Rydberg blockade on an 11-site fragment of the body-centred cubic lattice, at detuning Δ = 1

Among 11 atoms, the blockaded pairs are 1–3, 1–4, 2–3, 2–4, 3–5, 3–6, 5–7, 5–8, 6–7, 6–8, 7–9, 7–10, 9–11, 10–11. No such pair may be doubly excited. In units of half the Rabi frequency, H = −Σ σˣᵢ − Δk on the allowed configurations, where k counts excited atoms and Δ = 1. Bound the lowest energy E₀.

Bounds, including those on Hψ/ψ, ⟨k⟩ and the cliques' levels, are rounded outwards (lower ones down, upper ones up). Widths come from the printed bounds.

Keeping the blockade only inside the cliques {1,4}, {2,3}, {5,8}, {6,7}, {9,11}, {10} enlarges the space, which can only lower the energy. Each clique is then a superatom whose drive grows as √size, with lowest level −(1 + √(1 + 4×2))/2 = −2 and −(1 + √(1 + 4×1))/2 > −1.619, so E₀ ≥ −5×2 − 1.619 = −11.619.

Off-diagonal elements are ≤ 0, so E₀ ≥ min Hψ/ψ for any ψ > 0 (Barta). The N(k) configurations with k excitations leave at most F(k) atoms free to be excited. Take ψ = 1.06ᵏ. Then Hψ/ψ (last column) is lowest for an excited set that leaves the most free:
k | N | such a set | its free atoms | F | −k/1.06 − k − 1.06F ≥
0 | 1 | {} | {1…11} | 11 | −11.66
1 | 11 | {1} | {2,5…11} | 8 | −10.43
2 | 41 | {1,2} | {5…11} | 7 | −11.31
3 | 64 | {1,2,5} | {6,9,10,11} | 4 | −10.08
4 | 43 | {1,2,5,6} | {9,10,11} | 3 | −10.96
5 | 12 | {1,2,5,6,9} | {10} | 1 | −10.78
6 | 1 | {1,2,5,6,9,10} | {} | 0 | −11.67
So this ψ gives E₀ ≥ −11.67. From above, ψ = 1.3ᵏ weights the rows by N×1.69ᵏ ≈ 1, 18.6, 117, 309, 351, 165, 23.3. The unrounded weights give ⟨k⟩ ≥ 3.603, so E₀ ≤ −(1 + 2/1.3)⟨k⟩ ≤ −9.14.

Now let ψ be any function of k. Barta gives E₀ ≥ −10.75 if every ratio r(k) = ψ(k+1)/ψ(k) has F(k)r(k) ≤ 10.75 − k − k/r(k−1). Rounding each down:
  r(0) = 10.75/11 → 0.977
  r(1) = (10.75 − 1 − 1/0.977)/8 → 1.09
  r(2) = (10.75 − 2 − 2/1.09)/7 → 0.987
  r(3) = (10.75 − 3 − 3/0.987)/4 → 1.177
  r(4) = (10.75 − 4 − 4/1.177)/3 → 1.117
  r(5) = (10.75 − 5 − 5/1.117)/1 → 1.273
and finally 10.75 − 6 − 6/1.273 ≈ 0.037 ≥ 0. This is a tridiagonal eigenproblem with squared off-diagonals (k+1)F(k) = 11, 16, 21, 16, 15, 6. Rayleigh's upper bound replaces F(k) by its mean (k+1)N(k+1)/N(k), giving 11, 2²×41/11 ≈ 14.9, 3²×64/41 ≈ 14.0, 4²×43/64 ≈ 10.8, 5²×12/43 ≈ 6.98, 6²×1/12 ≈ 3.00.

Or each excited atom brings its own factor:
atoms | neighbours | factor | true occupation ≈
1, 2, 9, 10 | 1: {3,4} | 1.17 | 0.68
4, 11 | 4: {1,2} | 0.82 | 0.02
8 | 8: {5,6} | 0.82 | 0.02
5, 6 | 5: {3,7,8} | 1.17 | 0.67
3, 7 | 3: {1,2,5,6} | 0.82 | 0.002
Of the 173 configurations, none is worse than the first of these three:
  {1,2,5,6,9,10} excited, none free: −6 − 6/1.17 ≥ −11.129
  none excited, all free: −6×1.17 − 5×0.82 ≥ −11.120
  {3,4,7,8,11} excited, none free: −5 − 5/0.82 ≥ −11.098
So E₀ ≥ −11.129, against −11.67 with one factor.

Barta's and Rayleigh's bounds, each optimized separately, with parameters counted after symmetry and widths relative to the 3.8339 that driving provably gains below −6:
  ψ(k), from the two tridiagonal eigenvalues (6 parameters): [−10.7459, −9.2213], 40%
  a factor per excited atom (5 parameters): [−11.1188, −9.8242], 34%
  × a function of k (10 parameters): [−10.6275, −9.8262], 21%
  × a factor per free atom (15 parameters): [−9.8914, −9.8335], 1.5%
  × second-neighbour pair factors (18 parameters): [−9.8824, −9.8336], 1.3%
  eigenvector (all 173 configurations): [−9.8340, −9.8339]

Elsewhere ψ(k) gives [−2.40, −2.32] at Δ = −4, [−7.47, −6.40] at Δ = 0, [−15.09, −13.64] at Δ = 2 and [−120.31, −120.15] at Δ = 20. For large Δ the ends approach −6Δ − 6/Δ and −6Δ − 3.00/Δ.